5 + 12 unequal charges on the sphere S² with the Coulomb repulsion 1/r

17 classical particles lie on the unit sphere in ℝ³: 5 of kind A with charge q = 1 and 12 of kind B with charge q = 10. A pair at chord distance r has the energy qq′ times 1/r. Enclose the lowest total energy E₀.

Bounds are rounded outwards (lower ones down, upper ones up). Unless stated otherwise, gaps come from the printed bounds, and shares of the gap are rounded so that they add up.

With t = x·y = 1 − r²/2, two unit charges have f(t) = 1/(2 − 2t)^(1/2). The zonal polynomials of S² are P₁ = t, P₂ = (3t² − 1)/2, P₃ = (5t³ − 3t)/2, P₄ = (35t⁴ − 30t² + 3)/8, … By the addition theorem, Σ_ij z_i z_j P_k(t_ij) ≥ 0 for any weights z.

First take z = q. Then any h = Σ c_k P_k ≤ f with c₁, c₂, … ≥ 0 gives E₀ ≥ [15625c₀ − 1205h(1)]/2, as Σq = 125 and Σq² = 1205. That is the Delsarte–Yudin problem for M = 3125/241 ≈ 12.967 equal particles. If their low multipoles vanished, a particle's partners would have Σ t^j = M⟨t^j⟩ − 1, with the uniform average ⟨t^j⟩, that is −1, 3.3223, −1, 1.5934, −1, 0.8524, … The best h of degree m touches f at the nodes t of their Gauss or Radau rule, with weights w, and proves 602.5 Σ w f. The table uses the unrounded t and w.
m | t (w) | f(t) | lower bound
1 | −0.084 (11.97) | 0.6793 | 4897
2 | −1 (2.92), 0.212 (9.05) | 0.5000, 0.7964 | 5221
3 | −0.633 (5.66), 0.409 (6.3) | 0.5534, 0.9202 | 5383.1
4 | −1 (1.15), −0.420 (5.57), 0.476 (5.24) | 0.5000, 0.5933, 0.9767 | 5423.7
5 | −0.900 (1.89), −0.344 (5.07), 0.488 (5.01) | 0.5130, 0.6099, 0.9883 | 5428.8

A single h touches f at the same t for all pairs, whatever their charges. Instead give pairs of the kinds a and b their own h_ab = c_ab + Σ G_k[a, b] P_k ≤ f. If the matrices G_k are positive semidefinite, each multipole term T_k = ½ Σ_ij q_i q_j G_k[a_i, a_j] P_k(t_ij) is nonnegative, and E is a constant plus Σ_pairs qq′(f − h_ab) + Σ T_k. A certificate of degree 4, checked in interval arithmetic, is
h_AA = 0.82505 + 0.6863 P₁ + 0.5013 P₂ + 0.372 P₃ + 0.2317 P₄
h_AB = 0.85155 + 0.605 P₁ + 0.3824 P₂ + 0.2176 P₃ + 0.0886 P₄
h_BB = 0.83449 + 0.5334 P₁ + 0.2918 P₂ + 0.1273 P₃ + 0.0344 P₄
The G_k pass an exact positivity test, with determinants 4.7×10⁻⁵, 5.0×10⁻⁵, 5.8×10⁻⁶, 0.00012. The constant is qq′c_ab for each pair, less ½q² Σ_k G_k[a, a] for each particle:
E₀ ≥ 10 × 0.82505 + 600 × 0.85155 + 6600 × 0.83449 − 2.5 × 1.7913 − 600 × 0.9869 = 5430.19625.

Semidefinite programs give the best certificates. The middle columns are the dual optimum's nearest shell with at least 0.05 partners, as t (partners), and are uncertified.
degree | A around A | A around B | B around B | lower bound | seconds
1 | 0.062 (4) | −0.012 (5) | −0.09 (11) | 4898 | 0.09
2 | 0.416 (4) | 0.316 (3.71) | 0.201 (8.34) | 5223 | 0.1
4 | 0.791 (3.97) | 0.65 (1.79) | 0.453 (4.97) | 5431.2 | 0.2
5 | 0.873 (4) | 0.701 (1.37) | 0.462 (4.85) | 5441.08 | 0.3
7 | 0.9 (1.61) | 0.716 (1.49) | 0.459 (4.84) | 5441.97 | 0.3
12 | 0.519 (0.76) | 0.744 (1.46) | 0.46 (4.76) | 5444.14 | 0.6
20 | 0.55 (0.67) | 0.744 (1.46) | 0.46 (4.75) | 5444.16 | 0.97

The best of 800 numerical descents (point group C1) has its nearest pairs in these ranges (up to four in a row).
pairs | t (partners) | energy of all such pairs
A around A | 0.85 to 0.77 (1.2), 0.66 (0.4), 0.39 (0.4), 0.31 to 0.26 (0.8) | 10.755
A around B | 0.78 to 0.75 (1.25), 0.3 (0.17), 0.21 to 0.05 (1.08), −0.15 to −0.27 (1.17) | 509.344
B around B | 0.5 to 0.27 (5), −0.36 to −0.6 (5), −0.99 to −1 (1) | 4925.870
So 5444.16 ≤ E₀ ≤ 5445.97. Relative to the correlation energy (the 1764 saved over random positions), the gap is 0.97% with a single h of degree 5, and with matrices 31% at degree 1, 13% at 2, 0.84% at 4, 0.28% at 5, 0.23% at 7, 0.10% at 12 and 0.10% at 20.

From unrounded values, the last gap comes from f − h on BB pairs (26%), f − h on AA pairs (16%), f − h on AB pairs (13%), T₁₀ (10%) and other terms, each no larger (35% in all). In the degree-20 certificate, the top eigenvectors of G₁, G₂, …, times the charges, weight a B 8.37, 6.99, 5.26, 3.48, 1.73, 0.25, −0.76, −1.4 times as much as an A, against the charge ratio 10.